The magnetization curve of the spin-(½, 3/2, 3/2, ½) Heisenberg chain with bond pattern J, J, J′, J′

Each cell n ∈ ℤ has spins aₙ, bₙ, cₙ and dₙ of lengths ½, 3/2, 3/2 and ½ (ħ = 1), and

H = H₀ − h Sᶻ_total, with H₀ = Σₙ [aₙ·bₙ + bₙ·cₙ + 0.25 (cₙ·dₙ + dₙ·aₙ₊₁)].

Bound M, the ground state's Sᶻ per cell, for h ≥ 0.

Bounds on energies, M and h are rounded outwards (lower ones down, upper ones up). Widths come from the printed bounds.

Let e(h) be the ground-state energy per cell. At h = 1.5, the translates of

K = a₁·b₁ + b₁·c₁ + 0.25 c₁·d₁ + 0.25 d₁·a₂ − 1.4 aᶻ₁ − 0.1 aᶻ₂ − 1.5 bᶻ₁ − 1.5 cᶻ₁ − 1.5 dᶻ₁

add up to H. The lowest sectors of K begin at −5.9374 for total Sᶻ = ½ (26 states), −5.919 for 3/2 (20), −5.861 for 5/2 (12) and −4.807 for 7/2 (5). So e(1.5) ≥ −5.938.

Below, L ≤ e comes in the same way from clusters of up to seven spins, with the best added operator that cancels between translates. These are separate certificates, which are not printed, and L(1.5) = −5.91418 improves on the bound from K. A matrix-product state with ⟨H₀⟩ ≤ ε and magnetization m (both rounded safely) gives e ≤ U = ε − hm, rounded up. Reversing all spins shows that M ≥ 0 for h > 0. A ground state at h is a trial state at h′, so (h′ − h)M ≤ U(h) − L(h′), and the best h′ on each side gives the last column. A cluster certificate proves M = 4 for h > 3.564.

h | ε | m | U | L | proved M
0 | −4.7965 | 0 | −4.7965 | −4.8022 | within ±0.069
0.3 | −4.734 | 0.2262 | −4.8018 | −4.817 | 0 to 0.71
0.6 | −4.41329 | 1 | −5.01329 | −5.01382 | 0.65 to 1.01
0.9 | −4.41329 | 1 | −5.31329 | −5.31359 | 0.9982 to 1.0008
1.2 | −4.41329 | 1 | −5.61329 | −5.61352 | 0.9991 to 1.0030
1.5 | −4.41329 | 1 | −5.91329 | −5.91418 | 0.99 to 1.85
1.8 | −2.86714 | 2 | −6.46714 | −6.46724 | 1.84 to 2.01
2.1 | −2.86714 | 2 | −7.06714 | −7.06721 | 1.99966 to 2.00030
2.4 | −2.86714 | 2 | −7.66714 | −7.66723 | 1.99 to 2.48
2.7 | −0.31033 | 3 | −8.41033 | −8.41037 | 2.47 to 3.01
3 | −0.31033 | 3 | −9.31033 | −9.31036 | 2.99986 to 3.00007
3.3 | −0.31033 | 3 | −10.21033 | −10.21035 | 2.99 to 3.14
3.6 | 3.25 | 4 | −11.15 | −11.15 | 4

The trial energy −4.41329 − h exceeds L(0.6) by at most 0.00053 and L(1.5) by at most 0.00089, so 1 − 0.00053/(h − 0.6) ≤ M ≤ 1 + 0.00089/(1.5 − h) in between. For 0.825 ≤ h ≤ 1.275, this keeps M within 0.9976 to 1.0040, where 1 is 1/4 of saturation. The trial state at h = 0.6 has, averaged over n, ⟨aᶻₙ⟩ = 0.202, ⟨bᶻₙ⟩ = −0.284, ⟨cᶻₙ⟩ = 0.603, ⟨dᶻₙ⟩ = 0.479, ⟨aₙ·bₙ⟩ = −1.114, ⟨bₙ·cₙ⟩ = −3.340, ⟨cₙ·dₙ⟩ = 0.089 and ⟨dₙ·aₙ₊₁⟩ = 0.071.

The trial energy −2.86714 − 2h exceeds L(1.8) by at most 0.0001 and L(2.4) by at most 0.00009, so 2 − 0.0001/(h − 1.8) ≤ M ≤ 2 + 0.00009/(2.4 − h) in between. For 1.95 ≤ h ≤ 2.25, this keeps M within 1.9993 to 2.0006, where 2 is 1/2 of saturation. The trial state at h = 1.8 has, averaged over n, ⟨aᶻₙ⟩ = 0.286, ⟨bᶻₙ⟩ = 0.367, ⟨cᶻₙ⟩ = 0.853, ⟨dᶻₙ⟩ = 0.494, ⟨aₙ·bₙ⟩ = −0.743, ⟨bₙ·cₙ⟩ = −2.237, ⟨cₙ·dₙ⟩ = 0.322 and ⟨dₙ·aₙ₊₁⟩ = 0.129.

The trial energy −0.31033 − 3h exceeds L(2.7) by at most 0.00004 and L(3.3) by at most 0.00002, so 3 − 0.00004/(h − 2.7) ≤ M ≤ 3 + 0.00002/(3.3 − h) in between. For 2.85 ≤ h ≤ 3.15, this keeps M within 2.99973 to 3.00014, where 3 is 3/4 of saturation. The trial state at h = 2.7 has, averaged over n, ⟨aᶻₙ⟩ = 0.389, ⟨bᶻₙ⟩ = 0.949, ⟨cᶻₙ⟩ = 1.164, ⟨dᶻₙ⟩ = 0.498, ⟨aₙ·bₙ⟩ = −0.120, ⟨bₙ·cₙ⟩ = −0.372, ⟨cₙ·dₙ⟩ = 0.538 and ⟨dₙ·aₙ₊₁⟩ = 0.189.

At h = 1.2, the rows 0.6 and 1.5 give (−5.01382 + 5.61329)/0.6 ≤ M ≤ (−5.61329 + 5.91418)/0.3. That interval depends on the cluster (a run of sites in the order a₁, b₁, c₁, d₁, a₂, …) as follows.

best of up to three clusters of each length, by the sum of both L | L(0.6) | L(1.5) | M(1.2) | width, as a part of saturation | time
d₁…d₂ | −5.0147 | −5.929 | 0.997 to 1.053 | 1.4% | 0.1 s
c₁…d₂ | −5.01408 | −5.9162 | 0.998 to 1.010 | 0.30% | 0.7 s
first table (up to 7 spins) | −5.01382 | −5.91418 | 0.9991 to 1.0030 | 0.098% | 3 s

The rounded table can't prove an exactly flat plateau, but it limits how wide one can be. A state of magnetization M has ⟨H₀⟩ ≥ L + hM for every row of the first table. To be a ground state it must lie at or below every trial energy, which is possible only between the fields listed here for chosen values of M, and in any case not beyond the saturation bound 3.564.

M | ⟨H₀⟩ ≥ | lowest h | highest h
0 | −4.8022 | 0 | (−4.734 + 4.8022)/0.2262 ≤ 0.31
1 | −4.41352 | (−4.41352 + 4.734)/(1 − 0.2262) ≥ 0.41 | (−2.86714 + 4.41352)/(2 − 1) ≤ 1.55
2 | −2.86721 | (−2.86721 + 4.41329)/(2 − 1) ≥ 1.54 | (−0.31033 + 2.86721)/(3 − 2) ≤ 2.56
3 | −0.31035 | (−0.31035 + 2.86714)/(3 − 2) ≥ 2.55 | (3.25 + 0.31035)/(4 − 3) ≤ 3.57